Bounds on He₃H₂⁶⁺ (trigonal bipyramid, R = 0.8 bohr) carried over from other molecules

Two electrons move in the continuum around fixed nuclei: H(1) and H(2) are the poles of a trigonal bipyramid with every edge R, and He(1), He(2) and He(3) go round its equator, where R = 0.8. In atomic units Ĥ = h₁ + h₂ + 1/r₁₂, with h = −∇²/2 − 1/r_H(1) − 1/r_H(2) − 2/r_He(1) − 2/r_He(2) − 2/r_He(3). Energies omit the nuclear repulsion, 6·2/0.8 + 3·4/0.8 + 1/1.3064 ≈ 30.765. The point group is D3h, with H(1) at (0, 0, 0.65) and He(1) at (0.46, 0, 0) and the others placed by symmetry. How well do certified results for other charges and sizes bound the energy E of its lowest singlet and triplet, with no new integral?

Bounds are rounded outwards (lower ones down, upper ones up), with L/κ and its weighted sum rounded down and the cost of missing charge up. Percentages come from the printed numbers.

Let another molecule have the certified lower bound L, and fit on some of these centres when enlarged κ times. Scaling gives κT − ΣZ/r + 1/r₁₂ ≥ L/κ with its charges Z, where T is the kinetic energy. Averaging over equivalent placings shares those charges out. From a library of solved molecules of comparable charge and size, a linear program picks some, with weights w that use no more repulsion than Ĥ has (Σw ≤ 1), and leave a share t = 1 − Σwκ ≥ 0 of T. If charges totalling z are missing once w is rounded down, they and tT are bounded like a hydrogenic atom, which costs z²/t for singlets and 5z²/(8t) for triplets. Then E is at least Σ wL/κ less that cost. Each row names a molecule, its charges and the centres that it is put on, and κ is the first two centres' distance here over that in the molecule (rounded up if irrational). The linear program is run with molecules of up to two, four and then five centres, and a run is left out if it closes under a tenth of the remaining gap to the direct upper bound below.

singlets of diatomics | L | κ | Z at H(1) | Z at He(1) | L/κ | w
Li₂⁴⁺ (3, 3) on He(1), He(2) | −16.541 | 0.8/0.8 = 1 | 0 | 2 | −16.541 | 0.029
Li₂⁴⁺ (3, 3) on He(1), He(2) | −13.512 | 0.8/1.25 = 0.64 | 0 | 2 | −21.113 | 0.17
Be₂⁶⁺ (4, 4) on He(1), He(2) | −26.344 | 0.8/0.8 = 1 | 0 | 8/3 | −26.344 | 0.6
B₂⁸⁺ (5, 5) on H(1), H(2) | −34.558 | 1.306395/1 ≈ 1.3064 | 5 | 0 | −26.453 | 0.2
weighted sum |  | 0.99908 | 1 | 1.998 | −25.1659 | 0.999

With z = 3·0.002 and t = 0.00092, E ≥ −25.1659 − 0.0392 = −25.2051.

singlets of up to four centres | L | κ | Z at H(1) | Z at He(1) | L/κ | w
He₄⁶⁺ (2, 2, 2, 2) on H(1), He(1), He(2), He(3) | −20.245 | 0.8/0.8 = 1 | 1 | 2 | −20.245 | 1
weighted sum |  | 1 | 1 | 2 | −20.2450 | 1

No charge is missing, so E ≥ −20.2450.

singlets of up to five centres | L | κ | Z at H(1) | Z at He(1) | L/κ | w
H₅³⁺ (1, 1, 1, 1, 1) on H(1), H(2), He(1), He(2), He(3) | −7.144 | 1.306395/2.041241 ≈ 0.64 | 1 | 1 | −11.163 | 0.48
He₂H₃⁵⁺ (2, 2, 1, 1, 1) on H(1), H(2), He(1), He(2), He(3) | −13.114 | 1.306395/1.632993 ≈ 0.8 | 2 | 1 | −16.393 | 0.04
He₅⁸⁺ (2, 2, 2, 2, 2) on H(1), H(2), He(1), He(2), He(3) | −18.183 | 1.306395/2.041241 ≈ 0.64 | 2 | 2 | −28.411 | 0.22
Be₃¹⁰⁺ (4, 4, 4) on He(1), He(2), He(3) | −59.800 | 0.8/0.4 = 2 | 0 | 4 | −29.900 | 0.26
weighted sum |  | 1 | 1 | 2 | −20.0384 | 1

No charge is missing, so E ≥ −20.0384. From above, the library's best singlet trial function for this shape, that of H₅³⁺ (1, 1, 1, 1, 1) on H(1), H(2), He(1), He(2), He(3), with κ = 0.64, has T ≤ 2.221, 1/r₁₂ ≤ 0.861 and Σ1/r ≥ 1.854 at H(1)/H(2) and 2.172 at He(1)/He(2)/He(3), so E ≤ 2.221/0.64² + (0.861 − 2·1.854 − 6·2.172)/0.64 ≤ −19.388.

triplets of diatomics | L | κ | Z at H(1) | Z at He(1) | L/κ | w
Li₂⁴⁺ (3, 3) on H(1), H(2) | −11.508 | 1.306395/2 ≈ 0.6532 | 3 | 0 | −17.618 | 0.115
BeLi⁵⁺ (4, 3) on He(1), He(2) | −19.152 | 0.8/0.8 = 1 | 0 | 7/3 | −19.152 | 0.03
Be₂⁶⁺ (4, 4) on He(1), He(2) | −24.146 | 0.8/0.8 = 1 | 0 | 8/3 | −24.146 | 0.723
B₂⁸⁺ (5, 5) on H(1), H(2) | −34.001 | 1.306395/1 ≈ 1.3064 | 5 | 0 | −26.027 | 0.13
weighted sum |  | 0.99795 | 0.995 | 1.998 | −23.4417 | 0.998

With z = 2·0.005 + 3·0.002 and t = 0.00205, E ≥ −23.4417 − 0.0781 = −23.5198.

triplets of up to four centres | L | κ | Z at H(1) | Z at He(1) | L/κ | w
He₄⁶⁺ (2, 2, 2, 2) on H(1), He(1), He(2), He(3) | −16.653 | 0.8/0.8 = 1 | 1 | 2 | −16.653 | 1
weighted sum |  | 1 | 1 | 2 | −16.6530 | 1

No charge is missing, so E ≥ −16.6530. From above, the library's best triplet trial function for this shape, that of H₅³⁺ (1, 1, 1, 1, 1) on H(1), H(2), He(1), He(2), He(3), with κ = 0.64, has T ≤ 2.691, 1/r₁₂ ≤ 0.587 and Σ1/r ≥ 1.955 at H(1)/H(2) and 1.821 at He(1)/He(2)/He(3), so E ≤ 2.691/0.64² + (0.587 − 2·1.955 − 6·1.821)/0.64 ≤ −15.694.

Solving this system directly shows the losses. In brackets is each bound's distance from the direct upper bound, relative to the ionization energy (the ion's ground energy, from a separate trial function, less this level's upper bound: −10.624 + 19.671 = 9.047 for ¹A₁′, −10.624 + 16.299 = 5.675 for ³E′):

spin | direct enclosure | direct, without electron repulsion | carried lower bounds | carried upper bound
singlet | [−19.6718082, −19.6717972] | −21.250 (17%) | −25.2051 (61%), −20.2450 (6.3%), −20.0384 (4.1%) | −19.388 (3.1%)
triplet | [−16.300036, −16.299897] | −17.336 (18%) | −23.5198 (127%), −16.6530 (6.2%) | −15.694 (11%)

The carried bounds alone put the triplet at least 2.7350 above the singlet.